A moment bootstrap for the t–J model on a two-dimensional net with four-rings, hexagons and three sites per cell at n = 5/6

Spin-½ electrons move on an infinite two-dimensional lattice with sites A, B and C in each cell, and the operators c are projected so that no site is doubly occupied. Each cell's bonds, with the far end's cell offset in brackets, are of four types:
  α: A–B, A–B(1,1)
  β: A–C
  γ: A–A(1,0)
  δ: C–C(1,0)
Coordination numbers are 5 for A, 2 for B, and 3 for C.

  H = Σ_bonds [−t T_ij + J(S_i·S_j − (1/4) n_i n_j)],

with T_ij = Σ_σ (c†_iσ c_jσ + h.c.), n_i = n_i↑ + n_i↓ and S_i the spin at i. Here t = 1 and J = 0.3. There are n = 5/6 electrons per site, or 5/2 per cell, and e is the ground-state energy per site. Which families of operators raise the lower bound on e most?

Bounds on e are rounded outwards (lower ones down, upper ones up). Gaps and percentages come from the rounded bounds.

For any operators O_a, the matrix ⟨O_a† O_b⟩ is positive semidefinite. The expectation values (moments) of a ground state averaged over the symmetries of H obey this. So the least energy of all symmetric moments that do, and that have the given density, is a lower bound, which a sum of squares certifies. Sites are named by position, so B10 is site B of cell (1,0). The equations of motion
  [c↑(A10), H] = −[c↑(A00) + c↑(B10) + c↑(C10) + c↑(A20) + c↑(B21)] − 0.075 [n(A00) + n(B10) + n(C10) + n(A20) + n(B21)] c↑(A10) + 0.15([S(A00) + S(B10) + S(C10) + S(A20) + S(B21)]·σ c(A10))↑ + 0.5 n(A10) [c↑(A00) + c↑(B10) + c↑(C10) + c↑(A20) + c↑(B21)] − (S(A10)·σ [c(A00) + c(B10) + c(C10) + c(A20) + c(B21)])↑,
  [c↑(B11), H] = −[c↑(A00) + c↑(A11)] − 0.075 [n(A00) + n(A11)] c↑(B11) + 0.15([S(A00) + S(A11)]·σ c(B11))↑ + 0.5 n(B11) [c↑(A00) + c↑(A11)] − (S(B11)·σ [c(A00) + c(A11)])↑,
  [c↑(C10), H] = −[c↑(C00) + c↑(A10) + c↑(C20)] − 0.075 [n(C00) + n(A10) + n(C20)] c↑(C10) + 0.15([S(C00) + S(A10) + S(C20)]·σ c(C10))↑ + 0.5 n(C10) [c↑(C00) + c↑(A10) + c↑(C20)] − (S(C10)·σ [c(C00) + c(A10) + c(C20)])↑
suggest which O to try, with σ the Pauli matrices.

Positive density matrices on single bonds, kept throughout, give e ≥ −0.9171. At that optimum the amplitudes g = ⟨c†_i↑ c_j↑⟩ around site A have Σg² = 2 × 0.0838² + 0.0927² + 2 × 0.1299² ≈ 0.056, within Pauli's limit ⟨n↑⟩(1 − ⟨n↑⟩) = 0.370 × 0.630 ≈ 0.233. Operators are taken from windows: those of radius 0 to 2, counted in bonds, around the sites A00 C00 A10 C10 hold 4, 12 and 24 sites. Taking as O every c_i and c†_i in the largest window gains nothing at this precision. That optimum has Σg² = 2 × 0.0838² + 0.0927² + 2 × 0.1299² ≈ 0.056. The site is empty, spin up or spin down with probabilities 0.260, 0.370 and 0.370, and Cauchy–Schwarz limits Σg² to 0.260 × 0.370 ≈ 0.096.

Upper bounds come from trial states. Uncorrelated sites, filled at random, have energy −25/288. A Fermi sea with one fixed spin direction on each site in a doubled cell (a net spin of 0.25 per site, densities that differ by up to 0.19 on equivalent sites) gives e ≤ −0.4709. Separate strips holding 9/10 of the bonds, in matrix-product states of bond dimension 120, give e ≤ −0.5670. A gap is the distance from a lower bound to −0.5670, relative to the energy −25/288 + 0.5670 ≈ 0.4802 gained over the uncorrelated sites.

Each round now tries every remaining family and keeps the best. One-site operators fill the window of radius 2, and the others that of radius 1, which has 14 bonds. Here a pair i, j is a bond; a triple i, j, k is any three connected sites; l is two bonds from i; ñ_i = n_i − 2/3. Adjoints and all spin components are included. The 5-site ρ is the density matrix of the sites A00 B00 C00 A10 C10. A ground state also has ⟨[H, O]⟩ = 0, which is tried for number-conserving O of low degree whose equation needs no new moments. Trials above a size limit were skipped. Each entry is the rise of the rounded lower bound, in percent of the distance 0.3501 from −0.9171 to the upper bound, and 0 stands for anything under 0.05.
family | new moments at first | round 1 | round 2 | round 3 | round 4 | round 5
{n_i, S_i, c†_i c_j} | 282 | 25.9 | 0.2 | 0.6 | kept | kept
c_i c_j | 52 | 0 | 0.6 | 0.5 | 0.5 | kept
ñ_i c_j | 185 | 2.5 | 1.3 | not tried | not tried | not tried
S_i c_j | 258 | 58.3 | kept | kept | kept | kept
S_i S_j | 67 | 20.7 | 0 | 0 | 0 | 0.1
ñ_i ñ_j c_k | 1184 | 1.3 | not tried | not tried | not tried | not tried
c_i c_j c_k | 682 | 0 | 0 | not tried | not tried | not tried
S_i c_l | 575 | 0 | 4.4 | kept | kept | kept
5-site ρ | 545 | 37.4 | 1.8 | not tried | not tried | not tried
⟨[H, O]⟩ = 0 | 0 | no equations | no equations | 0 | 0 | 0
Once S_i c_j is in, the gain from S_i c_l grows from 0% to 4.4%. Once S_i c_j is in, the gain from c_i c_j grows from 0% to 0.6%. Most of what 5-site ρ offered in round 1 is also supplied by S_i c_j. Most of what {n_i, S_i, c†_i c_j} offered in round 1 is also supplied by S_i c_j.

In the ladder each row adds to those above it. The last columns are some uncertified means at one optimum. Sums and limits use their unrounded values.
added | moments | largest matrix | seconds for this solve alone | lower bound | gap | S_i·S_j on α | T_ij on β | S_i·S_j on β | T_ij on γ | S_i·S_j on γ | Σg² | its Cauchy–Schwarz limit
bonds only | 15 | 2 | <0.1 | −0.9171 | 73% | −0.474 | 0.371 | −0.456 | 0.520 | −0.360 | 0.056 | 0.096
c_i | 57 | 24 | <0.1 | −0.9171 | 73% | −0.474 | 0.371 | −0.456 | 0.520 | −0.360 | 0.056 | 0.096
S_i c_j | 315 | 52 | 0.2 | −0.7131 | 30% | −0.264 | 0.310 | −0.162 | 0.345 | −0.135 | 0.033 | 0.092
S_i c_l | 1192 | 100 | 3 | −0.6977 | 27% | −0.233 | 0.302 | −0.114 | 0.368 | −0.072 | 0.035 | 0.094
{n_i, S_i, c†_i c_j} | 1402 | 100 | 4 | −0.6955 | 27% | −0.233 | 0.297 | −0.108 | 0.369 | −0.069 | 0.035 | 0.094
c_i c_j | 1436 | 100 | 5 | −0.6939 | 26% | −0.231 | 0.293 | −0.111 | 0.367 | −0.073 | 0.035 | 0.095
S_i S_j | 1556 | 100 | 5 | −0.6935 | 26% | −0.226 | 0.293 | −0.107 | 0.369 | −0.071 | 0.035 | 0.095
A spin with five neighbours has Σ_j S_i·S_j ≥ −1.75. In the row 'c_i', site A holds a spin with probability 0.740, which allows −1.295, yet the sum is −2.125. The later rows respect this to 0.01 at that site.

From the bound −0.6935 after round 5, leaving out S_i c_j costs 0.0363; c_i costs 0.0315; S_i c_l costs 0.0160; {n_i, S_i, c†_i c_j} costs 0.0023; c_i c_j costs 0.0019; S_i S_j costs 0.0004.

The gap 0.1265 of the best bound splits among the terms of H by the difference of their uncertified means:
term | coefficient per site | mean in the bound | in the best trial state | part of the gap
T_ij on α bonds | −2/3 | 0.3166 | 0.1786 | 0.0920
S_i·S_j on α bonds | 0.2 | −0.2256 | −0.1781 | 0.0095
T_ij on β bonds | −1/3 | 0.2933 | 0.3288 | −0.0118
S_i·S_j on β bonds | 0.1 | −0.1066 | −0.0063 | 0.0100
T_ij on γ bonds | −1/3 | 0.3690 | 0.3432 | 0.0086
T_ij on δ bonds | −1/3 | 0.2632 | 0.2411 | 0.0074
S_i·S_j on δ bonds | 0.1 | −0.3194 | −0.2264 | 0.0093
Five smaller terms, not listed, make up 0.0014. These approximate parts add up to 0.1264.

Result: −0.6935 ≤ e ≤ −0.5670, a gap of 26%. The best mean-field energy found, −0.4709, is too high by 0.0961 to 0.2226.